Exactly solvable pieces for the mixed-spin (1/2, 3/2) Heisenberg model on a partly triangle-decorated maple-leaf lattice, J = (1, 1/3, 1, 2/3)

Spins 1/2 (A sites) and 3/2 (B sites) sit on the infinite maple-leaf lattice with an extra site joined to both ends of each bond of one kind. Its 2D cell has nine sites (A1 to A6, B1 to B3), and A5(0,−1) is A5 shifted by (0,−1) cells. Each cell's 21 bonds form four symmetry classes:
class 1, J₁ = 1: A1–A3, A1–A4, A2–A5(0,−1), A2–A6(−1,−1), A3–A4, A5–A6(−1,0) (original bonds, making triangles)
class 2, J₂ = 1/3: A1–A2, A3–A6, A4–A5 (original bonds, making dimers)
class 3, J₃ = 1: A1–B1, A2–B1, A3–B2, A4–B3, A5–B3, A6–B2 (making three-site paths)
class 4, J₄ = 2/3: A1–A5(0,−1), A1–A6, A2–A3(−1,−1), A2–A4, A3–A5, A4–A6(−1,0) (original bonds, making hexagons)
H = Σ J Sᵢ·Sⱼ counts each bond once, with ħ = 1. Bound the ground-state energy per site, e.

Decimal bounds are rounded outwards (lower ones down, upper ones up). Gaps and percentages come from the printed numbers.

Let cₖ be the mean of ⟨S·S⟩ over class k. The classes have 2/3, 1/3, 2/3 and 2/3 bonds per site, so e = (2/3)c₁ + (1/9)c₂ + (2/3)c₃ + (4/9)c₄. An operator inequality on a small piece, averaged over its symmetry copies, constrains c₁, c₂, c₃ and c₄ in any state. Minimizing e under such constraints gives a lower bound. A piece's sites are numbered as listed, and a sum of spins shares its letter with its quantum number.

Single bonds allow −3/4 ≤ c₁, c₂, c₄ ≤ 1/4 for spins 1/2 and 1/2 and −5/4 ≤ c₃ ≤ 3/4 for spins 1/2 and 3/2, so e ≥ −7/4, with the optimum c = (−3/4, −3/4, −5/4, −3/4).

Stars.
(a) On the two-arm star {A1, A2, B1}, K = S₂+S₃ and T = S₁+K give S₁·K = (1/2)T(T+1) − (1/2)K(K+1) − 3/8, with minimum −3/2 at (K, T) = (2, 3/2) (next −1 at (1, 1/2), then 1/2 at (1, 3/2)). Its bonds 1–2 (class 2) and 1–3 (class 3) give c₂ + c₃ ≥ −3/2, which the last optimum's −2 violates.
(b) On the three-arm star {A1, A3, A4, B1}, K = S₂+S₃+S₄ and T = S₁+K give S₁·K = (1/2)T(T+1) − (1/2)K(K+1) − 3/8, with minimum −7/4 at (K, T) = (5/2, 2) (next −5/4 at (3/2, 1), then −3/4 at (1/2, 0)). Its bonds 1–2, 1–3 (class 1) and 1–4 (class 3) give 2c₁ + c₃ ≥ −7/4, which the last optimum's −11/4 violates.
(c) The three-arm star {A1, A6, A5(0,−1), B1} has the levels of (b). Its bonds 1–4 (class 3) and 1–2, 1–3 (class 4) give c₃ + 2c₄ ≥ −7/4, which the last optimum's −11/4 violates.
By (a), (b) and (c), e = (1/9)(c₂ + c₃) + (1/3)(2c₁ + c₃) + (2/9)(c₃ + 2c₄) ≥ −1/6 − 7/12 − 7/18 = −41/36, now at c = (−1/4, −1/4, −5/4, −1/4).

Simplices.
(d) On the triangle {A1, A2, B1}, T = S₁+S₂+S₃ gives S₁·S₂ + S₁·S₃ + S₂·S₃ = (1/2)T(T+1) − 21/8, with minimum −9/4 at T = 1/2 (next −3/4 at 3/2, then 7/4 at 5/2). Its bonds 1–2 (class 2) and 1–3, 2–3 (class 3) give c₂ + 2c₃ ≥ −9/4, which the last optimum's −11/4 violates.
The new optimum also rests on a piece of an earlier kind.
(e) On the four-arm star {A1, A3, A4, A6, B1}, K = S₂+S₃+S₄+S₅ and T = S₁+K give S₁·K = (1/2)T(T+1) − (1/2)K(K+1) − 3/8, with minimum −2 at (K, T) = (3, 5/2) (next −3/2 at (2, 3/2), then −1 at (1, 1/2)). Its bonds 1–2, 1–3 (class 1), 1–5 (class 3) and 1–4 (class 4) give 2c₁ + c₃ + c₄ ≥ −2, which the last optimum's −2 just meets.
By (b), (c), (e) and (d), e = (1/9)(2c₁ + c₃) + (1/9)(c₃ + 2c₄) + (2/9)(2c₁ + c₃ + c₄) + (1/9)(c₂ + 2c₃) ≥ −7/36 − 7/36 − 4/9 − 1/4 = −13/12, now at c = (−1/4, 1/4, −5/4, −1/4).

Complete multipartite pieces gain nothing, as c = (−1/4, 1/4, −5/4, −1/4) still satisfies all 4 inequalities kept for these pieces, which aren't listed here.

Pieces with weighted inner bonds.
(f) On the triangle {A1, A2, B1}, K = S₂+S₃ and T = S₁+K give 4S₁·K + S₂·S₃ = 2T(T+1) − (3/2)K(K+1) − 15/4, with minimum −21/4 at (K, T) = (1, 1/2) and (2, 3/2) (next 3/4 at (1, 3/2), then 19/4 at (2, 5/2)). Its bonds 1–2 (class 2) and 1–3, 2–3 (class 3), counted with their weights, give 4c₂ + 5c₃ ≥ −21/4, which the last optimum's −21/4 just meets.
(g) On the tailed triangle {A1, B1, A3, A4}, K = S₃+S₄, L = S₂+K and T = S₁+L give 2S₁·L + S₃·S₄ = T(T+1) − L(L+1) + (1/2)K(K+1) − 3/2, with minimum −13/4 at (K, L, T) = (0, 3/2, 1) and (1, 5/2, 2) (next −9/4 at (1, 3/2, 1)). Its bonds 1–3, 1–4, 3–4 (class 1) and 1–2 (class 3), counted with their weights, give 5c₁ + 2c₃ ≥ −13/4, which the last optimum's −15/4 violates.
By (c), (d), (f) and (g), e = (2/9)(c₃ + 2c₄) + (7/135)(c₂ + 2c₃) + (2/135)(4c₂ + 5c₃) + (2/15)(5c₁ + 2c₃) ≥ −7/18 − 7/60 − 7/90 − 13/30 = −61/60, now at c = (−3/20, 1/4, −5/4, −1/4).

Trial states give upper bounds.
Point the spins in a plane, with A1 at 0°, A2 at 30°, A3 at 120°, A4 at 240°, A5 at 270°, A6 at 150°, B1 at 195°, B2 at 315°, B3 at 75°, and turn them by 120° and 120° per cell along the two axes. Then c₁ = (1/4)cos 120°, c₂ = (1/4)cos 30°, c₃ = (3/4)cos 165° and c₄ = (1/4)cos 150°, so e ≤ −0.6384.
Put A4, A5, B1 and B2 down and A1, A2, A3, A6 and B3 up in every cell. Then 4 of 6, 0 of 3, 6 of 6 and 4 of 6 bonds are antiparallel, so c = (−1/12, 1/4, −3/4, −1/12) and e ≤ −61/108 < −0.5648.
On each antiparallel bond of class 1 or 3, with i up and j down, now apply exp(−2iθ SˣᵢSʸⱼ), and write s = sin θ, u = cos θ. These gates commute, and a partner of spin S shortens a site's mean spin by u^(2S). Summing 2S over a site's partners gives m = 4 (A1, A2, A3, A6), 5 (A4, A5) and 2 (B1, B2, B3). With g = uᵐ⁻¹, a gated bond's ⟨S·S⟩ is multiplied by gᵢgⱼ + s(gᵢ + gⱼ), and any other's by u^(2S) for each partner that its ends don't share:
  c₁ = (1/12)u⁶ − (1/6)u⁷ − (1/6)su³ − (1/6)su⁴
  c₂ = (1/6)u² + (1/12)u⁴
  c₃ = −(1/2)u⁴ − (1/4)u⁵ − (3/4)su − (1/2)su³ − (1/4)su⁴
  c₄ = (1/12)u⁸ − (1/6)u⁹
At s = 0.33, c ≈ (−0.1423, 0.2147, −1.0224, −0.0467) and e ≤ −0.7733.
Or isolate the triangles {B1, A1, A2}, {B2, A3, A6} and {B3, A4, A5}, repeated in every cell. Rotation-averaged ground states make all other bonds vanish. On {B1, A1, A2}, K = S₂+S₃ and T = S₁+K give S₁·K + (1/3)S₂·S₃ = (1/2)T(T+1) − (1/3)K(K+1) − 17/8, with minimum −29/12 at (K, T) = (1, 1/2). So e ≤ (−3 × 29/12)/9 = −29/36 < −0.8055.

Each row keeps the pieces above it, except in the last column. Gaps run from the exact fractions above to the −29/36 of the product of pieces, relative to its magnitude.
pieces added | inequalities kept for these pieces (the strongest for each left side) | e ≥ | gap | e ≥ from these and single bonds
single bonds | 8 | −1.7500 | 117% | −1.7500
stars | 29 | −1.1389 | 41% | −1.1389
simplices | 3 | −1.0834 | 34% | −1.3056
complete multipartite pieces | 4 | −1.0834 | 34% | −1.3056
pieces with weighted inner bonds | 141 | −1.0167 | 26% | −1.0167
The last column also rests on:
  3c₁ ≥ −3/4, from equal weights on the triangle {A1, A3, A4}
  c₁ + 2c₃ + c₄ ≥ −3, from equal weights on the square {A1, A2, A4, B1} (opposite corners first)
  2c₁ + c₂ + c₄ ≥ −2, from equal weights on the square {A1, A3, A4, A6} (opposite corners first)
  4c₂ + 5c₃ + 4c₄ ≥ −25/4, from weights 4 (1–2, 1–3, 1–4) and 1 (3–4) on the tailed triangle {A1, A6, A2, B1}
  5c₁ + 2c₃ + 2c₄ ≥ −15/4, from weights 2 (1–2, 1–3, 1–4, 1–5) and 1 (4–5) on the 5-site piece {A1, A6, B1, A3, A4}
  for simplices, e = (4/9)c₃ + (4/9)c₄ + (2/9)(3c₁) + (1/9)(c₂ + 2c₃) ≥ −5/9 − 1/3 − 1/6 − 1/4 = −47/36
  for complete multipartite pieces, e = (1/9)c₁ + (1/3)(c₁ + 2c₃ + c₄) + (1/9)(2c₁ + c₂ + c₄) ≥ −1/12 − 1 − 2/9 = −47/36
  for pieces with weighted inner bonds, e = (47/225)(−c₂) + (16/225)(5c₁ + 2c₃) + (2/25)(4c₂ + 5c₃ + 4c₄) + (14/225)(5c₁ + 2c₃ + 2c₄) ≥ −47/900 − 52/225 − 1/2 − 7/30 = −61/60
Of the inequalities kept in all rows together, 165 aren't printed above, as no bound in the table needs them.

So −1.0167 ≤ e ≤ −0.8055. The product of pieces, with c = (0, 1/4, −5/4, 0), leaves slack 1/2 in (c), 0 in (d), 0 in (f) and 3/4 in (g). Multiplied by 2/9, 7/135, 2/135 and 2/15, that is 53%, 0%, 0% and 47% of the gap of 19/90. With e ≤ −29/36, single bonds and the lettered inequalities force −0.679 ≤ c₁ ≤ 0.167; c₃ ≤ 0.084; c₄ ≤ 0.225.

Varying J₂ alone also uses:
  5c₂ + 4c₃ ≥ −15/4, from weights 5 (2–3) and 2 (1–2, 1–3) on the triangle {B1, A1, A2}
  4c₂ + 5c₃ + 8c₄ ≥ −29/4, from weights 4 (1–2, 1–3, 1–4, 1–5) and 1 (4–5) on the 5-site piece {A1, A6, A5(0,−1), A2, B1}
  10c₁ + 4c₂ + 5c₃ ≥ −27/4, from weights 4 (1–2, 1–3, 1–4, 1–5), 2 (4–5) and 1 (2–3) on the bow tie {A1, A2, B1, A3, A4}
  4c₁ + 7c₂ + 4c₃ + 4c₄ ≥ −21/4, from weights 7 (1–2) and 2 (1–3, 1–4, 1–5, 2–3, 2–4, 2–5) on the 5-site piece {A1, A2, A4, A5(0,−1), B1}
The bound is then a broken line:
J₂ | optimal c | e ≥
0 to 67/40 | (−3/20, 1/4, −5/4, −1/4) | −47/45 + (1/12)J₂
67/40 to 2 | (−111/644, 97/644, −725/644, −179/644) | −1433/1449 + (97/1932)J₂